The low levels of Li₂H₈¹³⁺ as a piece of the honeycomb lattice

Nuclei 1–10, of charges 1, 1, 3, 1, 1, 1, 1, 3, 1, 1, are fixed in the xy plane at (0,4), (2,4), (3,3), (3,5), (5,3), (6,2), (8,0), (8,2), (9,1) and (11,1), with x in units of 0.25 and y in units of 0.25√3. An electron in ℝ³, at distances r₁, …, r₁₀ from them, has H = −½Δ − 1/r₁ − 1/r₂ − 3/r₃ − 1/r₄ − 1/r₅ − 1/r₆ − 1/r₇ − 3/r₈ − 1/r₉ − 1/r₁₀ in atomic units. Which levels lie below −7.605, and in what order?

Bounds are rounded outwards (lower ones down, upper ones up). Gaps come from the printed bounds.

The point group C₂h makes the sites within {1,10}, {2,9}, {3,8}, {4,7} and {5,6} equivalent. Its 4 symmetry sectors are named here by a function that belongs to each, about the centroid, (s) being the invariant one. The second level of (s) is called 2(s). One s orbital on each of the 10 sites spans 5×(s) and 5×(x), and the 30 p orbitals span 10×(s), 10×(x), 5×(z) and 5×(xz).

The table gives the distances Rᵢⱼ and, from their unrounded values, the potential of the other charges Zⱼ and ⟨H⟩ (rounded up) in each nucleus's own 1s orbital.
site | to 1,10 | to 2,9 | to 3,8 | to 4,7 | to 5,6 | Σ Zⱼ/Rᵢⱼ | 1s energy
1 | 3.04 | 0.5, 2.60 | 0.866, 2.18 | 0.866, 2.65 | 1.32, 1.73 | 10.4 | −8.04
2 | 0.5, 2.60 | 2.18 | 0.5, 1.73 | 0.5, 2.29 | 0.866, 1.32 | 14.9 | −9.20
3 | 0.866, 2.18 | 0.5, 1.73 | 1.32 | 0.866, 1.80 | 0.5, 0.866 | 11.3 | −15.2
4 | 0.866, 2.65 | 0.5, 2.29 | 0.866, 1.80 | 2.5 | 1, 1.5 | 11.2 | −8.52
5 | 1.32, 1.73 | 0.866, 1.32 | 0.5, 0.866 | 1, 1.5 | 0.5 | 16.4 | −10.2

By Birman–Schwinger, the levels below −(3.9)²/2 are as many as the eigenvalues above 3.9 of Σ ZᵢPᵢₙ/n, where Zᵢ is site i's charge and Pᵢₙ projects on its shell n of Sturmians (hydrogen orbitals with exponent 3.9) in the inner product of −½Δ + 7.605. Past shell N, replacing 1/n by 0 can only lower that count, and by 1/(N+1) only raise it. The larger count is finite once 14/(N+1) < 3.9, from N = 3 on. Interval arithmetic gives these numbers of levels in each sector, and of states in all:
N | (s) | (x) | (z) | (xz) | states | time
2 | ≥1 | ≥1 | ≥0 | ≥0 | ≥2 | 9 ms
3 | 1–9 | 1–9 | 0–3 | 0–3 | 2–24 | 20 ms
4 | 2–5 | 2–5 | 1 | 0–1 | 5–12 | 30 ms
6 | 3–4 | 3 | 1 | 0–1 | 7–9 | 0.1 s
8 | 4 | 3 | 1 | 1 | 9 | 0.5 s
So exactly 9 states, not counting spin, lie below −7.605.

Moving the exponent from 3.9 until a count changes encloses each level E.
level | N=4 (0.2 s) | N=6 (0.4 s) | N=10 (5.4 s) | functions | last gap/(−E)
1(s) | [−17.4, −13.9] | [−16.6, −15.4] | [−16.27, −16.09] | 1100 | 1%
2(s) | [−12.4, −8.1] | [−11.5, −10.0] | [−11.22, −11.08] | 1100 | 1%
3(s) | [−10.9, −6.4] | [−9.56, −8.13] | [−9.18, −8.95] | 1100 | 3%
4(s) | [−9.25, −6.06] | [−8.27, −7.42] | [−8.02, −7.87] | 1100 | 2%
1(x) | [−16.8, −12.0] | [−15.6, −13.9] | [−15.21, −14.95] | 1100 | 2%
2(x) | [−11.4, −8.3] | [−10.44, −9.72] | [−10.246, −10.153] | 1100 | 0.9%
3(x) | [−10.4, −5.7] | [−9.41, −7.67] | [−9.10, −8.89] | 1100 | 2%
1(z) | [−10.1, −8.0] | [−9.71, −9.32] | [−9.641, −9.611] | 825 | 0.3%
1(xz) | [−9.05, −5.66] | [−8.31, −7.47] | [−8.161, −8.092] | 825 | 0.9%
Of 27 pairs of levels in different sectors, these columns order 8, 18 and 26. N = 10 proves 1(s) < 1(x) < 2(s) < 2(x) < 1(z) < (3(s), 3(x), overlapping) < 1(xz) < 4(s).

The counts are also what Lehmann's method needs. If (H−λ)(H+7.605) is negative on the span of m independent trial functions of a sector, the top m of its counted levels lie above λ. With Ritz's upper bounds, even-tempered s, p, d and f Gaussians of that symmetry give
1(s) in [−16.206288, −16.206220], 2(s) in [−11.189819, −11.189756], 3(s) in [−9.10698, −9.10683] and 4(s) in [−7.97125, −7.97059] (535 functions, 74 s);
1(x) in [−15.124996, −15.124918], 2(x) in [−10.220016, −10.219947] and 3(x) in [−9.04675, −9.04662] (535 functions, 73 s).
Taking the better of each pair of bounds, 1(s) < 1(x) < 2(s) < 2(x) < 1(z) < 3(s) < 3(x) < 1(xz) < 4(s).

The first excitation, to 1(x), costs between 1.08 and 1.09.

With all lengths times 0.5, N = 10 gives 1(s) in [−26.259, −26.201], 1(x) in [−21.59, −21.47], 2(s) in [−14.125, −14.058], 2(x) in [−14.618, −14.590], 1(z) in [−13.994, −13.981], 3(s) in [−11.068, −10.982], 3(x) in [−10.37, −10.23], 1(xz) in [−10.152, −10.124] and 4(s) in [−10.702, −10.657]. So on the way 2(s) crosses 2(x), 3(x) crosses 4(s) and 1(xz) crosses 4(s).